A one-dimensional atom A₂BC with contact forces

The real line holds two bosons A of mass 5 and charge −1, one particle B of mass 3 and charge 1 and a fixed centre C of charge 4. H = Σpᵢ²/2mᵢ + Σgᵢⱼδ(xᵢ − xⱼ) over six pairs (ħ = 1), with the charges' products g(AA) = 1, g(AB) = −1, g(AC) = −4 and g(BC) = 4. Is A₂BC stable, and where is the bottom E of its spectrum?

Decimal bounds are rounded outwards (lower ones down, upper ones up). Percentages come from the printed bounds.

A pair of reduced mass μ has the cusp exp(−κ|x|), with κ = −μg: κ(AA) = −1 × 5/2 = −5/2, κ(AB) = 1 × 15/8 = 15/8, κ(AC) = 4 × 5 = 20 and κ(BC) = −4 × 3 = −12. So AB is bound at −½ × 15/8 × 1 = −15/16 and AC is bound at −½ × 20 × 4 = −40.

Share each particle's kinetic energy equally among its attractive pairs (two for A, two for B), which then have reduced masses μ(AB) = 15/4 and μ(AC) = 10. Dropping the AA and BC repulsion leaves E ≥ −Σμg²/2 = −655/4 = −163.7500.

Barta: E is at least the least Hψ/ψ of any positive ψ. The product ψ of the six cusps cancels every δ, and decays in each gap at the rate a = Σκ of the pairs spanning it. With vᵢ = −∂ᵢ ln ψ/mᵢ, the six orderings up to reflection have
ordering | a | v | Hψ/ψ = −Σ½mv²
AABC | 155/8, 175/4, 28 | −31/8, −39/8, 21/4, 0 | −4805/128 − 7605/128 − 1323/32 = −8851/64
AACB | 155/8, 175/4, −33/4 | −31/8, −39/8, 0, −11/4 | −4805/128 − 7605/128 − 363/32 = −6931/64
ABAC | 155/8, 59/8, 28 | −31/8, 4, −33/8, 0 | −4805/128 − 24 − 5445/128 = −6661/64
ABCA | 155/8, 59/8, 155/8 | −31/8, 4, 0, 31/8 | −4805/128 − 24 − 4805/128 = −6341/64
ACAB | 155/8, 59/8, −33/4 | −31/8, 0, 25/8, −11/4 | −4805/128 − 3125/128 − 363/32 = −4691/64
BAAC | −33/4, 59/8, 28 | 11/4, −25/8, −33/8, 0 | −363/32 − 3125/128 − 5445/128 = −5011/64
The least value, in AABC, proves E ≥ −8851/64 ≥ −138.2969. The rate between B and A₂C is −33/4, so ψ is not normalizable and is no trial state.

The v need not be a gradient. Squaring ∂ᵢ + mᵢvᵢ proves E ≥ −max Σ½mv² whenever the separation speeds of two neighbours, before and after their exchange, add up to at least −2g: −2 for AA, 2 for AB, 8 for AC and −8 for BC. The centre C keeps v = 0. The optimum rounds to this, with v reversed and negated in mirror images.
ordering | v | Σ½mv²
AABC | −1.31, −2.28, 5.96, 0 | 70.56865
AACB | −3.23, −4.23, 0, 0 | 70.8145
ABAC | −3.03, 2.21, −4.02, 0 | 70.6794
ABCA | −2.19, 3.58, 0, 3.98 | 70.81585
ACAB | −3.77, 0, 3.77, 0 | 71.0645
BAAC | 0, −3.23, −4.23, 0 | 70.8145
In ACAB, for instance, AC has 3.77 + 4.23 = 8 with CAAB, CA has 3.77 + 4.23 = 8 with AACB and AB has −3.77 + 5.77 = 2 with ACBA. Hence E ≥ −71.0645.

For an upper bound, let the rate in a gap depend freely on the two groups that it separates: a = 18 for A–ABC, 0.01 for B–A₂C, 39.2 for C–A₂B, 39.2 for A₂–BC and 18 for AB–AC.
ordering | probability, rounded to sum to 1 | v | Σ½mv² | contacts Σga
AABC | 0.0001 | −3.6, −4.24, 0, 0 | 77.34 | 18 − 39.2 + 156.8 = 135.6
AACB | 0.2392 | −3.6, −4.24, 0, 1/300 | 77.34 | 18 − 156.8 + 0.04 = −138.76
ABAC | 0.0002 | −3.6, 0, −4.24, 0 | 77.34 | −18 − 18 − 156.8 = −192.8
ABCA | 0.0003 | −3.6, 0, 0, 3.6 | 64.80 | −18 + 72 − 72 = −18
ACAB | 0.5210 | −3.6, 0, 3.598, 1/300 | 64.76 | −72 − 72 − 0.01 = −144.01
BAAC | 0.2392 | −1/300, −3.598, −4.24, 0 | 77.31 | −0.01 + 18 − 156.8 = −138.81
The unrounded entries give E ≤ −70.6855, and sums of 3, 8 and 24 such functions, with identical particles told apart and then symmetrized, give −70.7422, −70.7661 and −70.7853 (1.4 s).

Against E ≤ −70.7853, relative gaps are 131% for shared kinetic energy, 95% for Barta and 0.22% for the unrounded v, whose bound is −70.9389 (20 ms). Dropping the AA repulsion lowers that to −80.001. Dropping the BC repulsion lowers that to −75.666.

The same bound on the fragments gives thresholds of at least −70.9389 for B + A₂C, −655/16 for AB + AC, at least −40.0001 for A + ABC, at least −1.8262 for C + A₂B and 0 for A₂ + BC. The upper bound is not below the value for B + A₂C, so stability is left open.